Two qubits with XY exchange, and two modes with anisotropic and transverse coupling

With Pauli matrices X, Y, Z and untruncated oscillators a and b, in units of a's quantum,
H = 1.5Z₁ + 3Z₂ + X₁X₂ + Y₁Y₂ + a†a + 1.5b†b + [(0.6(X₁ + X₂) + 0.3i(Y₁ + Y₂))a† + h.c.] + 0.6(X₁ − X₂)(b + b†).
Bound the ground energy E from below, by sums of squares and by constraints on the ground state's moments.

Bounds are rounded outwards (lower ones down, upper ones up). Gaps and percentages come from the printed numbers, unless stated otherwise.

H is real and commutes with Z₁Z₂(−1)^(a†a + b†b). A Ritz state with up to 8 quanta gives E ≤ −4.94346991, which is S ≈ 0.443 below the uncoupled level at −4.500. Dropping the squares A†A with A = 0.6(X₁ + X₂) + 0.3i(Y₁ + Y₂) + a and 1.5A†A with A = 0.4(X₁ − X₂) + b leaves −1.38 + 1.86Z₁ + 3.36Z₂ + 0.76X₁X₂ + 0.82Y₁Y₂, so E ≥ −6.6004, a gap of 3.7 S.

Any other squares A†A may be dropped too, if what remains acts on the qubits alone. Letting A combine a, a†, b, b† and qubit operators of the same symmetry gives −4.9838, closing 98% of that gap. Further terms in A, the best pair first, with the runners-up in brackets:
Z₁a and Z₁a†: −4.9579, 99% closed (in their place, the pair with Z₁b would reach about −4.9602 and that with Z₁Z₂a −4.9701).
Z₁Z₂b and Z₁Z₂b†: −4.9487, 99.7% closed (in their place, the pair with Y₁Y₂b would reach about −4.9522 and that with X₁X₂b −4.9523).

Pruned and rounded, such a certificate is H = R + Σ Qᵢⱼvᵢ†vⱼ, with Q positive semidefinite and given by its lower triangle:
v = (X₁, iY₁, X₂, iY₂, a, a†, b, b†),
Q = [0.98; −0.75, 0.68; 0.5, −0.5, 1.61; −0.53, 0.5, −1.5, 1.45; 0.23, −0.04, 0.18, −0.11, 0.79; 0.37, −0.34, 0.42, −0.41, 0, 0.21; 0.48, −0.13, −0.41, 0.19, −0.02, 0.02, 1.38; 0.12, −0.13, −0.19, 0.19, −0.02, 0.02, 0, 0.12].
Expanding reproduces H's terms with oscillators, for example:
X₁a: 0.23 + 0.37 = 0.6
iY₁a: 0.04 − 0.34 = −0.3
X₂a: 0.18 + 0.42 = 0.6
iY₂a: 0.11 − 0.41 = −0.3
X₁b: 0.48 + 0.12 = 0.6
X₂b: −0.41 − 0.19 = −0.6
a†a: 0.79 + 0.21 = 1
b†b: 1.38 + 0.12 = 1.5
iY₁b: 0.13 − 0.13 = 0
iY₂b: −0.19 + 0.19 = 0
What remains is R = −5.05, so E ≥ −5.05. This short version closes 94% of the first gap.

Allowing every A that is linear in the oscillators is the same as minimizing ⟨H⟩ over moments of degree 2 with all ⟨A†A⟩ ≥ 0, and gives −4.9456. An eigenstate also has ⟨[H, O]⟩ = 0, which that optimum violates. Of the most violated cases, these four gain most, with shares from unrounded bounds:
[H, X₁b] = −0.6 + 0.6X₁X₂ − 1.5X₁b + 3iY₁b − 2iZ₁Y₂b − 0.6(Z₁ab − Z₁a†b) has the mean 0.011. Imposed alone, it closes 1.7% of what is left.
[H, X₁a] = −0.6 + 0.3Z₁ − 0.6X₁X₂ − 0.3iX₁Y₂ − X₁a + 3iY₁a − 2iZ₁Y₂a − 0.6(Z₁a² − Z₁a†a) has the mean 0.010. Imposed alone, it closes 1.6% of what is left.
[H, X₁Z₂b] = −0.6Z₂ + 0.6iX₁Y₂ − 2iY₂b − 1.5X₁Z₂b + 3iY₁Z₂b + 0.6(X₁X₂ab − X₁X₂a†b − Z₁Z₂ab + Z₁Z₂a†b) − 1.2i(X₁Y₂ab + X₁Y₂a†b − X₁Y₂b² − X₁Y₂b†b) has the mean −0.012. Imposed alone, it closes 1.6% of what is left.
[H, iY₁b] = −0.6Z₁ + 0.6iY₁X₂ + 3X₁b − 1.5iY₁b − 2Z₁X₂b − 1.2(Z₁ab + Z₁a†b + Z₁b² + Z₁b†b) has the mean 0.013. Imposed alone, it closes under 1% of what is left.
A ground state has ⟨O†[H, O]⟩ ≥ 0 as well, since O cannot lower its energy. The cases that limit the fourth moments are
O = a²: ⟨1.2(X₁a†²a + X₂a†²a) + 0.6i(Y₁a†²a + Y₂a†²a) + 2a†²a²⟩ ≤ 0.
O = ab: ⟨0.6(X₁a†b†a − X₂a†b†a + X₁a†b†b + X₂a†b†b) + 0.3i(Y₁a†b†b + Y₂a†b†b) + 2.5a†b†ab⟩ ≤ 0.
O = b²: ⟨1.2(X₁b†²b − X₂b†²b) + 3b†²b²⟩ ≤ 0.

In the table O runs over the products whose commutator fits the degree, and ⟨Oᵢ†[H, Oⱼ]⟩ is a positive matrix.
constraints | moments | lower bound | gap/S | time
degree 2: squares | 65 | −4.9456 | 0.0048 | 20 ms
and [H, O] | 65 | −4.94447 | 0.0023 | 20 ms
and O†[H, O] | 65 | −4.94447 | 0.0023 | 40 ms
degree 4: squares alone | 291 | −4.9456 | 0.0048 | 0.3 s
and O†[H, O] for O = a², ab, b² | 291 | −4.943487 | 3.9e-5 | 0.2 s
and [H, O] | 291 | −4.9434795 | 2.2e-5 | 0.3 s
and O†[H, O] | 291 | −4.94346993* | 4.5e-8 | 0.8 s
*Proved, but the solver was too inaccurate to tell whether these constraints give more.
Squares of degree 4 alone gain nothing, as their quartic terms cannot cancel. The solver's residuals are bounded with the ground state's ‖aᵏψ‖ ≤ 1.8ᵏ and ‖bᵏψ‖ ≤ 0.8ᵏ, which follow from taking those powers for O. Maximizing ⟨H⟩ under the last row's constraints gives E ≤ −4.9434698 with no trial state.

With ⟨H⟩ held below the Ritz bound, the sixth row encloses these moments of the equal mixture of ground states:
moment | first row's optimum (uncertified) | proved
⟨Z₁⟩ | −0.855 | [−0.8577, −0.8576]
⟨Z₂⟩ | −0.951 | [−0.9508, −0.9507]
⟨X₁X₂⟩ | −0.052 | [−0.0516, −0.0515]
⟨Y₁Y₂⟩ | −0.001 | [−0.0006, −0.0005]
⟨X₁a⟩ | −0.202 | [−0.1965, −0.1964]
⟨iY₁a⟩ | 0.152 | [0.1520, 0.1521]
⟨X₂a⟩ | −0.075 | [−0.0750, −0.0749]
⟨iY₂a⟩ | 0.076 | [0.0758, 0.0759]
⟨X₁b⟩ | −0.232 | [−0.2270, −0.2269]